Partition function of an Ising ferromagnet on a bipyramid over a 6-gon

Spins σ = ±1 on sites a to h have H = −ΣJσσ′ over 18 bonds.
J = 1: ab, ac, ad, ae, af, ag, bc, bg, bh, cd, ch, de, dh, ef, eh, fg, fh, gh
Bound ln Z at kT = 3.

Bounds are rounded outwards (lower ones down, upper ones up), and the gaps between them come from the printed numbers.

As a trial state, keep only the tree ac, bh, ch, dh, eh, fh, gh. Correlations multiply along it, with t = tanh(1/3) = 0.3215, so the other bonds' J⟨σσ⟩ are: ab via ch, t³; ad via ch, t³; ae via ch, t³; af via ch, t³; ag via ch, t³; bc via h, t²; bg via h, t²; cd via h, t²; de via h, t²; ef via h, t²; fg via h, t². Gibbs–Bogoliubov adds (6t² + 5t³)/T to 8 ln 2 + 7 ln cosh(1/3), so ln Z ≥ 6.189. Retuning the tree's correlations gives 7.097, with ch moving most, to 0.98.

If a random tree contains each bond with probability ρ, then H is the mean of tree models with couplings J/ρ, and convexity bounds ln Z from above. With the three trees
ab, ae, ag, ch, de, dh, fh
ad, bc, bh, cd, eh, fh, gh
ac, af, bg, ch, de, ef, fg
equally likely, ln Z ≤ 8 ln 2 + 5 ln cosh(1) + 2 ln cosh(1/2) ≤ 7.955. Over all 8,100 spanning trees, ρ is the effective resistance: 67/180 on ab, ac, ad, ae, af, ag, bh, ch, dh, eh, fh, gh; 19/45 on bc, bg, cd, de, ef, fg. That gives 7.858.

Any n sites can hold Σρ ≤ n − 1, and within that limit the best ρ evens out |J|/ρ. The densest part is the whole graph, with Σ|J| = 18 for seven tree bonds. So ln Z ≤ 8 ln 2 + 7 ln cosh(6/7) ≤ 7.853, whatever the signs.

Splitting Z by the relative signs of some spins merges them into one, which feels the sum of their fields. Each line bounds one branch's ln Z with its own best ρ, after any constant ΣJσσ′/T among the merged spins.
a = h: field 2b + 2c + 2d + 2e + 2f + 2g; 7 ln 2 + 6 ln cosh(1) ≤ 7.455
a = −h: field 0; 7 ln 2 + 5 ln cosh(2/5) ≤ 5.242
a = h = b: field 3c + 2d + 2e + 2f + 3g; 2/3 + 6 ln 2 + 5 ln cosh(16/15) ≤ 7.2528297
a = h = −b: field c + 2d + 2e + 2f + g; −2/3 + 6 ln 2 + 3 ln cosh(8/9) + 2 ln cosh(2/3) ≤ 4.9628858
a = −h = b: field c + g; 6 ln 2 + 5 ln cosh(2/5) ≤ 4.5486506
a = −h = −b: field −c − g; 6 ln 2 + 5 ln cosh(2/5) ≤ 4.5486506
a = h = b = d: field 4c + 3e + 2f + 3g; 4/3 + 5 ln 2 + ln cosh(4/3) + 3 ln cosh(10/9) ≤ 7.069
a = h = b = −d: field 2c + e + 2f + 3g; 5 ln 2 + 2 ln cosh(1) + 2 ln cosh(2/3) ≤ 4.749
a = h = −b = d: field 2c + 3e + 2f + g; 5 ln 2 + 2 ln cosh(1) + 2 ln cosh(2/3) ≤ 4.749
a = h = −b = −d: field e + 2f + g; −4/3 + 5 ln 2 + 3 ln cosh(2/3) ≤ 2.755
a = −h = b = d: field 2c + e + g; 5 ln 2 + ln cosh(2/3) + 3 ln cosh(4/9) ≤ 3.961
a = −h = b = −d: field −e + g; 5 ln 2 + 3 ln cosh(4/9) ≤ 3.753
a = −h = −b = d: field e − g; 5 ln 2 + 3 ln cosh(4/9) ≤ 3.753
a = −h = −b = −d: field −2c − e − g; 5 ln 2 + ln cosh(2/3) + 3 ln cosh(4/9) ≤ 3.961
The table sums Z over these branches and those of further splits, giving each its own retuned tree for the lower bound. The spins are picked greedily for the upper bound, in an untimed search. Gaps are relative to ln Z − 8 ln 2, which by enumeration is 1.763.
spins merged | ln Z ≥ | ln Z ≤ | gap | time
ah | 7.262 | 7.559 | 17% | 0.07 s
ahb | 7.275 | 7.464 | 11% | 0.1 s
ahbd | 7.288 | 7.386 | 5.6% | 0.2 s
ahbdf | 7.307 | 7.308 | 0.057% | 0.02 s

Of twelve rings of 3 bonds, none is frustrated; of 27 rings of 4 bonds, none is frustrated. Enumeration gives the levels −18 (×2), −10 (×12), −6 (×16), −2 (×90), … and ln Z = 7.308. Bethe's choice ρ = 1 gives 6.527, which the bounds already show to be too low. At other temperatures, without branching, ln Z is bounded as follows.
T | tree ≥ | exact | reweighted ≤
12 | 5.57 | 5.62 | 5.71
6 | 5.69 | 5.88 | 6.17
3/2 | 12.71 | 12.73 | 12.92
3/4 | 24.69 | 24.69 | 24.71